A lower bound worked in full for FCS⁻, (4e, 4o)

The model geometry is Cs, with these bond lengths in Å: C–F 1.40; C–S 1.68. Angle: S–C–F 110°. H is the Coulomb Hamiltonian of 4 electrons in the 4 natural orbitals of a ¹A′ CASSCF/cc-pVTZ solution, with 14 inner orbitals (12 a′, 2 a″) kept full.

Orbitals (Cs labels; main atomic weights):
1 (a′): σ(C–F); F 2p 70%, C 2p 24%
2 (a″): π(C–S); S 3p 75%, C 2p 24%
3 (a″): π*(C–S); C 2p 63%, S 3p 24%, non-valence 10%
4 (a′): σ*(C–F); C 2p 48%, F 2p 18%, non-valence 14%

With E_pq = Σ_σ a†_pσ a_qσ, and leaving out the constant energy of the nuclei and inner orbitals, H = Σ h_pq E_pq + ½ Σ (pq|rs)(E_pq E_rs − δ_qr E_ps). The integrals below, rounded to whole millihartrees (mEh), define this finite model, whose lower bounds say nothing about the continuum. Those not related to them by permutation symmetry are zero.
h₁₁ = −1974, h₂₂ = −1113, h₃₃ = −973, h₄₄ = −943, h₁₄ = −99, h₂₃ = −119
(11|11) = 820, (22|22) = 405, (33|33) = 427, (44|44) = 812, (11|22) = 272, (11|33) = 347, (11|44) = 775, (22|33) = 383, (22|44) = 306, (33|44) = 399
(12|12) = 2, (13|13) = 6, (14|14) = 228, (23|23) = 101, (24|24) = 5, (34|34) = 15
(11|14) = 168, (11|23) = 81, (12|13) = 3, (12|24) = −3, (12|34) = −5, (13|24) = −4, (13|34) = −7, (14|22) = −40, (14|23) = −22, (14|33) = −54, (14|44) = 102, (22|23) = −28, (23|33) = 29, (23|44) = 101, (24|34) = 8

Enclose its lowest singlet energy E by a trial state and a certificate short enough to check.

Energy bounds are rounded outwards (lower ones down, upper ones up), and floors on eigenvalues and the certificate's constant are rounded down. Gaps come from the printed energies.

The determinant Φ with occupations |2200⟩ has E₀ = 2h₁₁ + 2h₂₂ + (11|11) + (22|22) + 4(11|22) − 2(12|12) = −3865. These orthogonal functions have its spin:
E₄₁²Φ/2, with coupling to Φ (14|14) = 228, lies −2h₁₁ + 2h₄₄ − (11|11) + (44|44) − 4(11|22) + 4(22|44) + 2(12|12) − 2(24|24) = 2184 above it
E₃₂²Φ/2, with coupling to Φ (23|23) = 101, lies −2h₂₂ + 2h₃₃ − (22|22) + (33|33) − 4(11|22) + 4(11|33) + 2(12|12) − 2(13|13) = 594 above it
E₃₁²E₄₂²Φ/4, with coupling to Φ 0
On Φ and these, H − E₀ has the lower triangle [0; 228, 2184; 101, 0, 594; 0, 101, 228, 2838]. The coefficients 1, −0.1, −0.17, 0.02 give E ≤ −3865 − 41.7526/1.0393 ≤ −3905.17. Full CI, which is numerically exact, gives E ≤ −3905.887, so the correlation energy E₀ − E is 40.887 mEh.

On 4 electrons, H is a sum over pairs of K = (h + h′)/3 + v, where h and h′ act on the pair's two electrons and v is their repulsion. A singlet has on average 3 singlet and 3 triplet pairs. Each costs at least K's lowest eigenvalue for its spin (the D condition). The normalized pair 11 has 2×(−1974)/3 + 820 = −496.0, and 12 has (−1974 − 1113)/3 + 272 ± 2. Here are K's blocks, as rounded lower triangles, each with a floor on its eigenvalues that was proved by exact elimination.
Singlet 11, 14, 22, 23, 33, 44: [−496.0; 190.9, 30.7; 2.0, −4.2, −337.0; 4.2, −9.0, −95.7, −211.3; 6.0, −9.9, 101.0, −15.1, −221.7; 228.0, 97.6, 5.0, 11.3, 15.0, 183.3] ≥ −604.6
Singlet 12, 13, 24, 34: [−755.0; 44.3, −629.3; −76.0, −27.0, −374.3; −26.0, −94.0, 69.3, −224.7] ≥ −779.9
Triplet 12, 13, 24, 34: [−759.0; 38.3, −641.3; 70.0, 17.0, −384.3; 18.0, 80.0, 53.3, −254.7] ≥ −780.7
Triplet 14, 23: [−425.3; −1.0, −413.3] ≥ −425.5
So E ≥ −3×779.9 − 3×780.7 = −4681.8, a gap of 1898% of the correlation energy.

Holes give the Q condition. The full shell has the Fock elements F₁₁ = −1974 + 820 + 2×272 − 2 + 2×347 − 6 + 2×775 − 228 = 1398, F₂₂ = −1113 + 405 + 2×272 − 2 + 2×383 − 101 + 2×306 − 5 = 1106, F₃₃ = −973 + 427 + 2×347 − 6 + 2×383 − 101 + 2×399 − 15 = 1590, F₄₄ = −943 + 812 + 2×775 − 228 + 2×306 − 5 + 2×399 − 15 = 2581, F₁₄ = −7 and F₂₃ = 235, and the energy tr(h + F) = 1672. Its 4 holes have −F for h and the same repulsion, and form 3 singlet and 3 triplet pairs.
Singlet 11, 14, 22, 23, 33, 44: [−112.0; 240.9, −323.3; 2.0, −4.2, −332.3; 4.2, −9.0, −150.4, −414.7; 6.0, −9.9, 101.0, −69.8, −633.0; 228.0, 147.5, 5.0, 11.3, 15.0, −908.7] ≥ −981.6
Singlet 12, 13, 24, 34: [−560.7; 5.7, −643.0; −40.7, −27.0, −918.0; −26.0, −58.7, 30.7, −976.3] ≥ −995.5
Triplet 12, 13, 24, 34: [−564.7; −0.3, −655.0; 34.7, 17.0, −928.0; 18.0, 44.7, 14.7, −1006.3] ≥ −1014.2
Triplet 14, 23: [−779.3; −1.0, −616.7] ≥ −779.4
So E ≥ 1672 − 3×995.5 − 3×1014.2 = −4357.1, a gap of 1104%.

Subtracting squares first does better. Let γ_pq = ⟨E_pq⟩ and Γ_pq,rs = Σ_στ ⟨a†_pσ a†_qτ a_sτ a_rσ⟩ = Γ_qp,sr = Γ_rs,pq in a real state, so that ⟨H⟩ = Σ h_pq γ_pq + ½ Σ (pr|qs) Γ_pq,rs. ‖B‖² is ⟨B†B⟩ summed over any spin components, P†_pq = a†_p↑a†_q↓ + a†_q↑a†_p↓ (one term if p = q), and σ_pq = a†_p σ a_q with Pauli's matrices.
s₁ = ‖P†₂₂ − 0.29P†₂₃ + 0.16P†₃₃‖² = 1.1938 − 1.0841γ₂₂ − 0.1097γ₃₃ + 0.6728γ₂₃ + 0.5Γ₂₂,₂₂ + 0.0841Γ₂₃,₂₃ + 0.0841Γ₂₃,₃₂ + 0.0128Γ₃₃,₃₃ − 0.58Γ₂₂,₂₃ + 0.16Γ₂₂,₃₃ − 0.0928Γ₂₃,₃₃
s₂ = ‖P†₁₁ + 0.86P†₁₄ + 0.1P†₄₄‖² = 2.4892 − 1.7396γ₁₁ − 0.7496γ₄₄ − 1.892γ₁₄ + 0.5Γ₁₁,₁₁ + 0.7396Γ₁₄,₁₄ + 0.7396Γ₁₄,₄₁ + 0.005Γ₄₄,₄₄ + 1.72Γ₁₁,₁₄ + 0.1Γ₁₁,₄₄ + 0.172Γ₁₄,₄₄
s₃ = ‖P†₁₄ − 0.85P†₁₁ − 0.09P†₄₄‖² = 2.7306 − 1.7225γ₁₁ − 1.0081γ₄₄ + 1.88γ₁₄ + 0.36125Γ₁₁,₁₁ + Γ₁₄,₁₄ + Γ₁₄,₄₁ + 0.00405Γ₄₄,₄₄ − 1.7Γ₁₁,₁₄ + 0.0765Γ₁₁,₄₄ − 0.18Γ₁₄,₄₄
s₄ = ‖σ₁₄ − 0.1σ₄₁ + 0.01σ₃₂‖² = 0.03γ₁₁ + 0.0003γ₂₂ + 3γ₄₄ − 2.02Γ₁₄,₁₄ − 1.01Γ₁₄,₄₁ − 0.0002Γ₂₃,₂₃ − 0.0001Γ₂₃,₃₂ + 0.6Γ₁₁,₄₄ − 0.04Γ₁₂,₃₄ − 0.02Γ₁₂,₄₃ + 0.004Γ₁₃,₂₄ + 0.002Γ₁₃,₄₂
s₅ = ‖E₁₄ + 0.1E₄₁ − 0.05E₃₂ − 0.05E₃₃‖² = 0.01γ₁₁ + 0.0025γ₂₂ + 0.0025γ₃₃ + γ₄₄ + 0.005γ₂₃ + 1.01Γ₁₄,₄₁ + 0.0025Γ₂₃,₃₂ + 0.0025Γ₃₃,₃₃ + 0.2Γ₁₁,₄₄ − 0.1Γ₁₂,₄₃ − 0.01Γ₁₃,₄₂ − 0.11Γ₁₃,₄₃ + 0.005Γ₂₃,₃₃
s₆ = ‖E₁₄ − 0.71E₂₃ − 0.17E₃₂ + 0.14E₄₁‖² = 0.0196γ₁₁ + 0.0289γ₂₂ + 0.5041γ₃₃ + γ₄₄ + 1.0196Γ₁₄,₄₁ + 0.533Γ₂₃,₃₂ + 0.28Γ₁₁,₄₄ − 0.5388Γ₁₂,₄₃ − 1.4676Γ₁₃,₄₂ + 0.2414Γ₂₂,₃₃
s₇ = ‖E₁₃ + 0.57E₁₂‖² = 0.3249γ₂₂ + γ₃₃ + 1.14γ₂₃ + 0.3249Γ₁₂,₂₁ + Γ₁₃,₃₁ + 1.14Γ₁₂,₃₁
s₈ = ‖σ₂₂ + 0.63σ₁₄‖² = 3γ₂₂ + 1.1907γ₄₄ − 0.7938Γ₁₄,₁₄ − 0.3969Γ₁₄,₄₁ − 3Γ₂₂,₂₂ − 2.52Γ₁₂,₂₄ − 1.26Γ₁₂,₄₂
s₉ = ‖P†₁₁ + 0.65P†₂₂‖² = 1.4225 − γ₁₁ − 0.4225γ₂₂ + 0.5Γ₁₁,₁₁ + 0.21125Γ₂₂,₂₂ + 0.65Γ₁₁,₂₂

In ⟨H⟩ − 356s₁ − 280s₂ − 57s₃ − 172.5s₄ − 233s₅ − 26s₆ − 4.4s₇ − 1.5s₈ − 0.7s₉, these coefficients change:
constant: −1.1938×356 − 2.4892×280 − 2.7306×57 − 1.4225×0.7 ≥ −1278.61
γ₁₁: −1974 + 1.7396×280 + 1.7225×57 − 0.03×172.5 − 0.01×233 − 0.0196×26 + 0.7 ≈ −1396.04
γ₂₂: −1113 + 1.0841×356 − 0.0003×172.5 − 0.0025×233 − 0.0289×26 − 0.3249×4.4 − 3×1.5 + 0.4225×0.7 ≈ −734.08
γ₃₃: −973 + 0.1097×356 − 0.0025×233 − 0.5041×26 − 4.4 ≈ −952.04
γ₄₄: −943 + 0.7496×280 + 1.0081×57 − 3×172.5 − 233 − 26 − 1.1907×1.5 ≈ −1453.94
γ₁₄: −198 + 1.892×280 − 1.88×57 = 224.6
γ₂₃: −238 − 0.6728×356 − 0.005×233 − 1.14×4.4 ≈ −483.7
Γ₁₁,₁₁: 410 − 0.5×280 − 0.36125×57 − 0.5×0.7 ≈ 249.06
Γ₁₂,₂₁: 2 − 0.3249×4.4 ≈ 0.57
Γ₁₃,₃₁: 6 − 4.4 = 1.6
Γ₁₄,₁₄: 775 − 0.7396×280 − 57 + 2.02×172.5 + 0.7938×1.5 ≈ 860.55
Γ₁₄,₄₁: 228 − 0.7396×280 − 57 + 1.01×172.5 − 1.01×233 − 1.0196×26 + 0.3969×1.5 ≈ −123.11
Γ₂₂,₂₂: 202.5 − 0.5×356 + 3×1.5 − 0.21125×0.7 ≈ 28.85
Γ₂₃,₂₃: 383 − 0.0841×356 + 0.0002×172.5 ≈ 353.09
Γ₂₃,₃₂: 101 − 0.0841×356 + 0.0001×172.5 − 0.0025×233 − 0.533×26 ≈ 56.64
Γ₃₃,₃₃: 213.5 − 0.0128×356 − 0.0025×233 ≈ 208.36
Γ₄₄,₄₄: 406 − 0.005×280 − 0.00405×57 ≈ 404.37
Γ₁₁,₁₄: 336 − 1.72×280 + 1.7×57 = −48.7
Γ₁₁,₂₂: 2 − 0.65×0.7 ≈ 1.55
Γ₁₁,₄₄: 228 − 0.1×280 − 0.0765×57 − 0.6×172.5 − 0.2×233 − 0.28×26 ≈ 38.26
Γ₁₂,₂₄: −6 + 2.52×1.5 = −2.22
Γ₁₂,₃₁: 6 − 1.14×4.4 ≈ 0.98
Γ₁₂,₃₄: −8 + 0.04×172.5 = −1.1
Γ₁₂,₄₂: −80 + 1.26×1.5 = −78.11
Γ₁₂,₄₃: −44 + 0.02×172.5 + 0.1×233 + 0.5388×26 ≈ −3.24
Γ₁₃,₂₄: −10 − 0.004×172.5 = −10.69
Γ₁₃,₄₂: −44 − 0.002×172.5 + 0.01×233 + 1.4676×26 ≈ −3.86
Γ₁₃,₄₃: −108 + 0.11×233 = −82.37
Γ₁₄,₄₄: 204 − 0.172×280 + 0.18×57 = 166.1
Γ₂₂,₂₃: −56 + 0.58×356 = 150.48
Γ₂₂,₃₃: 101 − 0.16×356 − 0.2414×26 ≈ 37.76
Γ₂₃,₃₃: 58 + 0.0928×356 − 0.005×233 ≈ 89.87
Sharing each, unrounded, among its equal moments gives new integrals, and a new K.
Singlet 11, 14, 22, 23, 33, 44: [−432.58; 18.50, −212.55; 1.55, −4.24, −431.68; 4.24, −9.00, −7.60, −152.31; 6.00, −9.90, 37.76, −50.46, −217.97; 38.26, 170.39, 5.00, 11.31, 15.00, −160.55] ≥ −438.32
Singlet 12, 13, 24, 34: [−437.47; 0.88, −434.09; −2.73, −7.27, −418.34; −2.17, −10.75, 28.38, −387.99] ≥ −438.17
Triplet 12, 13, 24, 34: [−438.61; −0.11, −437.29; 0.51, −3.42, −428.34; 1.07, −3.25, 12.38, −417.99] ≥ −438.68
Triplet 14, 23: [33.67; −1.00, −265.58] ≥ −265.59
So E ≥ −1278.61 − 3×438.32 − 3×438.68 = −3909.61, a gap of 9.1%, and with the short trial state −3909.61 ≤ E ≤ −3905.17.

What each square buys, with the weights optimized afresh each time:
square | E ≥ with those up to it | E ≥ with all but it
s₁ | −4312 | −4079.5
s₂ | −4022.8 | −4236
s₃ | −3972.6 | −3960.8
s₄ | −3930.4 | −3967.6
s₅ | −3916.5 | −3917.3
s₆ | −3913.7 | −3915.0
s₇ | −3911.5 | −3911.2
s₈ | −3909.9 | −3910.9
s₉ | −3909.2 | −3909.9

A semidefinite program over all squares of aa, a†a† and a†a (DQG) certifies −3906.251 (a gap of 0.89%, in 0.07 s). Adding T1 and T2′, the sums of two squares of cubic operators whose three-electron terms cancel, gives −3905.894 (a gap of 0.017%, in 0.2 s).